27 particles with the image-screened repulsion 1/r − 1/√(r² + 1) in a periodic 2D cell

27 identical classical particles lie in a periodic cell of area 27, which is a square. They and their images interact by v(r) = 1/r − 1/√(r² + 1). Enclose e₀, the least value of the energy per particle e.

Bounds, including those on the frustration, are rounded outwards (lower ones down, upper ones up). Gaps come from the printed bounds.

The edges are 5.196, 5.196, and the wave exp(2πik·x) with indices (n₁ n₂) has k² = q/27, where q = n₁² + n₂². Take Ewald's split v = s + w with s = ∫ exp(−τr²) (1 − exp(−τ)) dτ/√(πτ) over τ > π, and let a hat denote the Fourier transform. Then e = b + ½ Σ s(r) + ½ Σ m ŵ(k). The first sum is over a particle's partners and images, averaged over particles, and the second over k ≠ 0, with m = |Σ exp(2πik·x)|²/729. The constant is b = [ŵ(0) − w(0)]/2 = 1.64042. Both sums are nonnegative, so e₀ ≥ 1.6404.

A Bravais lattice fits if its reciprocal basis has integer indices with determinant ±27. The best found are:
basis | q | first three r (partners) | ½ Σ s | ½ Σ m ŵ | e, at most
(4 −3) (5 3) | 25, 34 | 0.962 (2), 1.122 (2), 1.171 (2) | 0.02318 | 0.02165 | 1.6853
(1 5) (5 −2) | 26, 29 | 0.981 (2), 1.036 (2), 1.291 (2) | 0.02367 | 0.02211 | 1.6862
(3 3) (3 −6) | 18, 45 | 0.816 (2), 1.291 (4), 1.633 (2) | 0.05077 | 0.04617 | 1.7374
(3 −3) (4 5) | 18, 41 | 0.816 (2), 1.232 (2), 1.401 (2) | 0.05088 | 0.04628 | 1.7376
The best of 304 numerical descents is lower by 0.0014. A particle's nearest partners average 1.63 at 0.97–1.01, 1.93 at 1.03–1.08, 0.59 at 1.11, 0.15 at 1.13, 0.59 at 1.15–1.16 and 0.074 at 1.17, and its verified energy gives e₀ ≤ 1.6839.

Following Delsarte and Yudin, move a function g(x) = Σ g_k cos(2πk·x)/27 from the first sum to the second. Both stay nonnegative if g lies below s summed over images and g_k ≥ −ŵ(k), and the bound rises by [g₀ − g(0)]/2. Linear programs find g, and Taylor bounds on boxes prove the inequality. Gaps are relative to the 0.0435 between b and the upper bound. Unused waves have g_k = 0, so their ½ Σ m ŵ is dropped, which is listed for the best trial on the same scale. The relaxed (dual) optimum can give an unused wave an impossible m ≤ −0.002, and the first with k² < 5.5 is named.
q up to | waves | lower bound | gap | dropped | violated | seconds
9 | 28 | 1.6442 | 91% | 48% | m(3 1) = −0.37 | 0.07
18 | 60 | 1.6566 | 63% | 47% | m(4 2) = −0.25 | 0.1
29 | 96 | 1.6649 | 44% | 12% | m(6 2) = −0.27 | 0.2
58 | 184 | 1.6784 | 13% | under 0.1% | m(6 5) = −0.061 | 0.2
90 | 292 | 1.6791 | 11% | under 0.1% | m(9 4) = −0.0092 | 0.3
136 | 428 | 1.6791 | 11% | under 0.1% | m(12 0) = −0.063 | 0.3
So 1.6791 ≤ e₀ ≤ 1.6839.

Some waves of the best certificate, with m averaged over those related by symmetry (uncertified; 0 means zero within the solvers' tolerance):
indices | number | q | k | ŵ | ŵ + g_k | m, relaxed | m, trial
(1 0) | 4 | 1 | 0.192 | 1.73 | 1.76 | 0 | 4×10⁻⁵
(1 1) | 4 | 2 | 0.272 | 1.16 | 1.18 | 0 | 1×10⁻⁵
(2 0) | 4 | 4 | 0.385 | 0.645 | 0.651 | 0 | 3×10⁻⁵
(2 1) | 8 | 5 | 0.430 | 0.503 | 0.501 | 0 | 0.00017
(3 1) | 8 | 10 | 0.609 | 0.177 | 0.158 | 0 | 0.00036
(3 2) | 8 | 13 | 0.694 | 0.103 | 0.0795 | 0 | 9×10⁻⁵
(4 0) | 4 | 16 | 0.770 | 0.0616 | 0.0388 | 0 | 7×10⁻⁵
(4 1) | 8 | 17 | 0.793 | 0.0522 | 0.0304 | 0 | 0.00048
(3 3) | 4 | 18 | 0.816 | 0.0444 | 0.0221 | 0 | 0.00033
(4 2) | 8 | 20 | 0.861 | 0.0323 | 0.0120 | 0 | 0.0044
(4 3) | 8 | 25 | 0.962 | 0.0150 | 0.00087 | 0 | 0.041
(5 0) | 4 | 25 | 0.962 | 0.0150 | 0 | 0.0082 | 0.058
(5 1) | 8 | 26 | 0.981 | 0.0129 | 0 | 0.050 | 0.040
(5 2) | 8 | 29 | 1.036 | 0.00828 | 0 | 0.27 | 0.26
(4 4) | 4 | 32 | 1.089 | 0.00536 | 0 | 0.34 | 0.26
(5 3) | 8 | 34 | 1.122 | 0.00403 | 0 | 0.083 | 0.032
(6 0) | 4 | 36 | 1.155 | 0.00304 | 0 | 0.12 | 0.0019
(6 1) | 8 | 37 | 1.171 | 0.00264 | 0 | 0.13 | 0.14
(6 2) | 8 | 40 | 1.217 | 0.00174 | 0.0012 | 0 | 0.031
(5 4) | 8 | 41 | 1.232 | 0.00151 | 0.00071 | 0 | 0.00045
(6 3) | 8 | 45 | 1.291 | 0.000873 | 0.0020 | 0 | 0.041
Over all waves, and from unrounded values, the trial's ½ Σ (ŵ + g_k) m is 48% of the gap, with 7% from (2 1), and its pairs' s − g is the rest.

The infinite triangular crystal has e = 1.677798. This cell provably frustrates it, by between 0.0013 and 0.0062 per particle.